Diffusion coefficient of a two-lane exclusion process

Each site of an infinite chain is a rung, with no particle (0), one in the upper (U) or lower (L) lane, or both (2). Strings of adjacent sites change at these rates:
U0 ⇌ 0U: 2 both ways
UL ⇌ 02: 1 both ways
20 ⇌ LU: 1 both ways
2L ⇌ L2: 1/2 both ways
U ⇌ L: 1/2 forward, 1/12 back
In equilibrium the sites are independent, and 0, U, L, 2 have probabilities 1/4, 1/12, 1/2, 1/6. Particles are conserved, so there is no gap: if nothing else is conserved, hydrodynamics predicts that a wave of small wave number k relaxes at the rate Dk². Bound the Green–Kubo coefficient D.

Bounds are rounded outwards (lower ones down, upper ones up). Percentages come from the printed bounds, and the one after “at least” is rounded down.

The density is 11/12, and the particle number's variance per site is χ = 59/144. By the Varadhan–Spohn formula, Dχ is the infimum of ΣPc(d + δG)². The sum is over the forward moves, of probability P, rate c and particle displacement d, and δG is the change in any weighted count G of local patterns. G = 0 gives Dχ ≤ (1/48)(2) + (1/24) + (1/24) + (1/12)(1/2) = 1/6, so D ≤ 24/59.

Upper bounds. Let N count a pattern, with * for any site. Scaling one count optimally removes b²/A, where b = ΣPc·d·δG and A = ΣPc·δG². For G = N(2L) − N(L2), the flux Pc splits by (d, δG), apart from (0, 0), as (0, −1): 5/864, (0, 1): 5/864, (1, −2): 1/216, (1, −1): 1/54, (1, 0): 19/216, (1, 1): 1/18. The distinct gains from a pattern of up to 2 sites that contains no 0, alone or less its mirror image:
G | b | A | D ≤
N(UL) | 1/144 | 11/96 | 0.4058
N(U2) | 1/144 | 23/864 | 0.4024
N(L2) | −1/72 | 1/18 | 0.3984
N(LU) − N(UL) | −1/72 | 19/144 | 0.4033
N(2U) − N(U2) | −1/72 | 31/576 | 0.3981
N(2L) − N(L2) | 1/36 | 5/48 | 0.3888
Together, N(2L) − N(L2), N(LU) − N(UL) and N(2U) − N(U2) have A = [[180,78,−52], [78,228,−43], [−52,−43,93]]/1728 and b = (1/36, −1/72, −1/72). The weights −A⁻¹b = (−0.319, 0.251, 0.196) remove b·A⁻¹b, and give D ≤ 0.3700.

Lower bounds. Take other reversible rates a, of either sign, on the same moves, such that forward minus backward rates in a window equal h(window less its last site) − h(window less its first). Then ΣPa·δG = 0 for every G, and Cauchy–Schwarz gives Dχ ≥ (ΣPad)²/Σ(Pa²/c).
With each rule padded to 2 sites (an odd extra site goes on the right), take a = 1 for U0→0U, 1 for UL→02, 1 for 20→LU, 1 for 2L→L2, and otherwise 0. Then h = [U] + [2], where brackets test a pattern. So Dχ ≥ (3/16)²/(25/96), and D ≥ 0.3294.
With each rule padded to 3 sites (an odd extra site goes on the right), take a = 145 for U00→0U0, 145 for U0U→0UU, 145 for U0L→0UL, 145 for U02→0U2, 103 for UL0→020, 103 for ULU→02U, 103 for ULL→02L, 103 for UL2→022, 103 for 200→LU0, 103 for 20U→LUU, 103 for 20L→LUL, 103 for 202→LU2, 96 for 2L0→L20, 96 for 2LU→L2U, 96 for 2LL→L2L, 96 for 2L2→L22, 36 for 0UU→0LU, 36 for 0UL→0LL, 42 for 0U2→0L2, −36 for UU0→UL0, 6 for UU2→UL2, −36 for LU0→LL0, 6 for LU2→LL2, −42 for 2U0→2L0, −6 for 2UU→2LU, −6 for 2UL→2LL, and otherwise 0. Then h = 145[U*] − 36[UU] − 36[UL] − 42[U2] + 6[LU] + 6[LL] + 7[L2] + 103[2*]. So Dχ ≥ (941/48)²/(261865/96), and D ≥ 0.3438.

Optimizing over all patterns, or all such rates, within a window:
sites | independent choices of a | D ≥ | D ≤ | seconds
2 | 1 | 0.3294 | 0.3700 | <0.01
3 | 3 | 0.3438 | 0.3635 | 0.1
4 | 15 | 0.3496 | 0.3617 | 0.7
5 | 59 | 0.3568 | – | 0.9

So 0.3568 ≤ D ≤ 0.3617, a width of 1.4% of the upper bound. The uncorrelated estimate G = 0 is too high by at least 12%. With the same rates at other densities (a on 4 sites, G on 3):
density | bound from G = 0 | D ≥ | D ≤
67/308 | 0.3108 | 0.2826 | 0.2928
1/2 | 0.3491 | 0.2981 | 0.3138
19/14 | 0.4384 | 0.4036 | 0.4103
129/76 | 0.4377 | 0.4238 | 0.4261